Sums of squares for the gap of an anisotropic spin-½ ladder with an exact ground state

On an infinite chain with the rung singlet |s⟩ and the rung triplets |+⟩, |0⟩, |−⟩, Ω has amplitudes ⋯A(s₁)A(s₂)⋯, where
A(s) = [[5,0], [0,5]]
A(+) = [[0,18], [0,0]]
A(0) = [[4,0], [0,−4]]
A(−) = [[0,0], [−1,0]]
In H = Σhᵢ, each h = P₁ + P₂ + 2P₃ + P₄ + P₅ acts on 2 adjacent sites. The P's project on the spans of these orthogonal vectors (squared norms in brackets):
P₁: φ₁ = |++⟩ (1)
P₂: φ₂ = |−−⟩ (1)
P₃: φ₃ = |s0⟩ − |0s⟩ (2); φ₄ = 2|ss⟩ + |+−⟩ − 2|00⟩ + |−+⟩ (10); φ₅ = 9|s0⟩ + 20|+−⟩ + 9|0s⟩ − 20|−+⟩ (962); φ₆ = 2|ss⟩ + 41|+−⟩ + 43|00⟩ + 41|−+⟩ (5215)
P₄: φ₇ = |s+⟩ − |+s⟩ (2); φ₈ = |+0⟩ + |0+⟩ (2); φ₉ = 4|s+⟩ + 4|+s⟩ + 5|+0⟩ − 5|0+⟩ (82)
P₅: φ₁₀ = |s−⟩ − |−s⟩ (2); φ₁₁ = |0−⟩ + |−0⟩ (2); φ₁₂ = 4|s−⟩ + 5|0−⟩ + 4|−s⟩ − 5|−0⟩ (82)
Bound the bulk gap Δ.

All bounds are rounded outwards (lower ones down, upper ones up). The percentage width comes from the printed bounds, as does the percentage after “at least”, which is rounded down.

The entries of A(s₁)A(s₂) give the 2-site states that occur in Ω:
(1,1): 25|ss⟩ + 20|s0⟩ − 18|+−⟩ + 20|0s⟩ + 16|00⟩
(1,2): 90|s+⟩ + 90|+s⟩ − 72|+0⟩ + 72|0+⟩
(2,1): −5|s−⟩ + 4|0−⟩ − 5|−s⟩ − 4|−0⟩
(2,2): 25|ss⟩ − 20|s0⟩ − 20|0s⟩ + 16|00⟩ − 18|−+⟩
They span 4 of 16 dimensions. Products of length 1 span all 2×2 matrices and 2 sites have exactly 4 zero-energy states. So on any longer stretch those differ only by their end indices, and Ω is the infinite chain's only one.

The transfer map E(X) = ΣA(s)XA(s)ᵀ is [[41,324], [1,41]] on X₁₁,X₂₂ and 9 on X₁₂ (likewise transposed). From (x − 9)²(x − 23)(x − 59) = 0 its top eigenvalue is λ = 59, with left eigenvector L = diag(1, 18) and right R = diag(18, 1). The next in modulus is 23, so the correlation length is 1.06.

Upper bound. Superpose, with phases zˣ = e^(ikx), the states in which site x has B in place of A, where B(s) = 4e₁₁, B(+) = −4e₁₂, B(0) = 3e₁₁, B(−) = −e₂₁ in matrix units eᵢⱼ. A term of H feels only the copies with B under it, and each φ with N ≠ 0 contributes:
φ | N = ⟨φ|BA + zAB⟩ | weight × tr(N†LNR)/‖φ‖²
φ₃ | (1−z)e₁₁ | 36 − 36 cos k
φ₄ | (20−2z)e₁₁ + (−18+4z)e₂₂ | 13392/5 − (4032/5) cos k
φ₅ | (359−81z)e₁₁ + (360−80z)e₂₂ | 10158 − 4332 cos k
φ₆ | (720−182z)e₁₁ + (−738+164z)e₂₂ | 7753 − 3480 cos k
φ₇ | (92−20z)e₁₂ | 4432 − 1840 cos k
φ₈ | (70−16z)e₁₂ | 2578 − 1120 cos k
φ₉ | 18e₁₂ | 162/41
φ₁₀ | (5−z)e₂₁ | 4212 − 1620 cos k
φ₁₁ | (−4+z)e₂₁ | 2754 − 1296 cos k
φ₁₂ | −ze₂₁ | 162/41
The sum 34609 − 14530 cos k, over λ²tr(LR) = 125316, is the energy per site: 0.1602 at k = 0. Less their component 23/59 along Ω, copies 0,1,2,3 sites apart overlap by 0.220, 135/3481, 0.0151, 0.00589, and the Fourier sum of all overlaps is the squared norm per site, 0.3471. So Δ ≤ 0.462. The single mode Σₓe^(ikx)(Oₓ − ⟨O⟩)Ω with O = |s⟩⟨0| and k = 0 gives 0.901. Optimizing B on 1, 2, 3, 4 sites (12, 48, 192, 768 parameters, 3 s) gives Δ ≤ 0.461, 0.43825, 0.43806, 0.43805 at k = 0.

A short certificate, checked exactly, is M = {h₁,h₂} + ΣᵢΣ_P aᵢ(P) g(P) Pᵢ ≥ 0, where h = Σg(P) P:
P | g | a₁, a₂ | g − Σa
P₁, P₂, P₄, P₅ | 1 | 0.4, 0.35 | 0.25
P₃ | 2 | 0.9, 0.85 | 0.25
The anticommutators have total weight 1 at distance 1, as in H², and farther terms commute and have products ≥ 0. So the translates of M add up to at most H² − 0.25H, and Δ ≥ 0.25.

Lower bounds. Let εₘ be the least nonzero level of m consecutive terms with open ends. Terms more than 1 apart commute, so their products are ≥ 0, and ‖h‖ ≤ 2. Squaring the block and adding its translates, as Knabe did, then gives Δ ≥ (mεₘ − 2)/(m − 1). Gosset and Mozgunov's weights j(m + 1 − j) on the terms give (25/21)(ε₄ − 2/5) at m = 4. More flexibly, a semidefinite program makes Σᵢⱼhᵢhⱼ/(m − |i − j|) − γΣhᵢ/m + Y⊗1 − 1⊗Y ≥ 0 on the block, where Y acts on the excited states of m − 1 terms, within each class of strings that they connect. Over all translates Y cancels and only distant products are missing, so H² ≥ γH and Δ ≥ γ.
m | largest matrix | εₘ ≥ | Knabe | Gosset–Mozgunov | unknowns in Y | γ | seconds
2 | 20 | 0.8214 | none | none | 24 | 0.253 | 0.04
3 | 70 | 0.6822 | 0.0233 | 0.114 | 425 | 0.4280 | 0.2
4 | 252 | 0.6031 | 0.137 | 0.241 | 6312 | 0.43732 | 39

What mattered at m = 3. Each version of that inequality is limited by a worst block state (uncertified), whose products at distance 0, 1, … add up to about the best γ, in units of its energy. With Y = 0 it has 25.4, 49.2, 25.4% of its energy on successive terms (averaged over degenerate states), whereas Y forces equal shares.
version | % of its energy in the leading parts of h | products by distance | γ
Y = 0 | P₃: 45.0, P₄: 27.5, P₅: 27.5 | 1.450, −1.154, 0.032 | 0.327
no products beyond distance 1 | P₃: 39.2, P₄: 30.4, P₅: 30.4 | 1.392, −1.034 | 0.358
full | P₃: 46, P₄: 27, P₅: 27 | 1.461, −1.069, 0.036 | 0.4280
The best trial state puts ≈0, ≈0, 46, 27, 27% of its energy in P₁, P₂, P₃, P₄, P₅.

So 0.43732 ≤ Δ ≤ 0.43805, a width of 0.17% of the upper bound. The level ε₄ exceeds Δ by at least 37%. A ring of 7 sites has gap 0.438 (uncertified).